Sums of squares for the cluster–Ising chain

Each site n ∈ ℤ has a spin ½, with Pauli matrices Xₙ, Yₙ, Zₙ, and

H = Σₙ [−XₙZₙ₊₁Xₙ₊₂ + 1.5 YₙYₙ₊₁].

Bound the ground-state energy per site, e, by writing H as a constant plus squares.

Bounds are rounded outwards (lower ones down, upper ones up), but values after ≈ are rounded to the nearest. Gaps come from the printed numbers, unless stated otherwise.

Term by term, e ≥ −2.5. Anticommuting terms do better: (−X₁Z₂X₃ + 1.5Y₃Y₄)² = 3.25, so e ≥ −√3.25 ≥ −1.803.

A square A†A has a nonnegative mean, and a Pauli string's lies in [−1, 1]. Write ≃ for equality once summed over translates.
A = 7 + 6Y₁Y₂ − 4X₂Z₃X₄ has A†A = 101 + 84Y₁Y₂ − 56X₂Z₃X₄ ≃ 101 + 84Y₁Y₂ − 56X₁Z₂X₃.
The summand of H is then ≃ (1/56) A†A − 101/56, so e ≥ −101/56 ≈ −1.8036. That does no better than the anticommuting sets.

Matrix-product states of bond dimension χ give e ≤ −1.543 (χ = 2), −1.604 (χ = 4), −1.666 (χ = 8) and −1.671 (χ = 16 to 32). The best product state found has −1.500, which puts the correlation energy at about 0.171. Gaps to −1.671 below are fractions of that.

A semidefinite program finds the best squares built from all strings, of limited length, in a window of sites, with leftover terms of H bounded by their size:

most factors | most sites spanned | window | strings | e ≥ | gap | time
1 | 1 | 4 | 13 | −2.5 | 485% | 0.02 s
1 | 1 | 12 | 37 | −2.5 | 485% | 0.02 s
2 | 2 | 4 | 40 | −1.803 | 77% | 0.02 s
2 | 2 | 10 | 112 | −1.794 | 72% | 0.05 s
2 | 3 | 6 | 100 | −1.803 | 77% | 0.04 s
3 | 3 | 4 | 112 | −1.803 | 77% | 0.03 s
3 | 3 | 6 | 208 | −1.803 | 77% | 0.1 s
2 | 3 | 10 | 184 | −1.772 | 59% | 0.1 s
3 | 3 | 8 | 304 | −1.725 | 32% | 0.3 s
3 | 3 | 12 | 496 | −1.712 | 24% | 1 s
3 | 4 | 6 | 397 | −1.803 | 77% | 0.2 s
4 | 4 | 6 | 640 | −1.803 | 77% | 0.7 s
4 | 4 | 8 | 1024 | −1.716 | 26% | 8 s

So −1.712 ≤ e ≤ −1.671. The lower bound comes from the row (3, 3, 12), by a separate certificate that is not printed. The row (3, 3, 8) falls from −1.725 to −1.737 when the squares may not use XₙXₙ₊₁ anywhere, −1.737 without Zₙ, −1.730 without YₙZₙ₊₁Yₙ₊₂, −1.730 without XₙYₙ₊₁ and −1.730 without YₙXₙ₊₁. Dropping Xₙ, ZₙYₙ₊₁ or YₙZₙ₊₁ alone widens its unrounded gap by under 2%. Other strings, which it uses no more than these, were not tested.

uncertified mean | best row's optimum | trial state
XₙZₙ₊₁Xₙ₊₂ | 0.410 | 0.356
YₙYₙ₊₁ | −0.868 | −0.877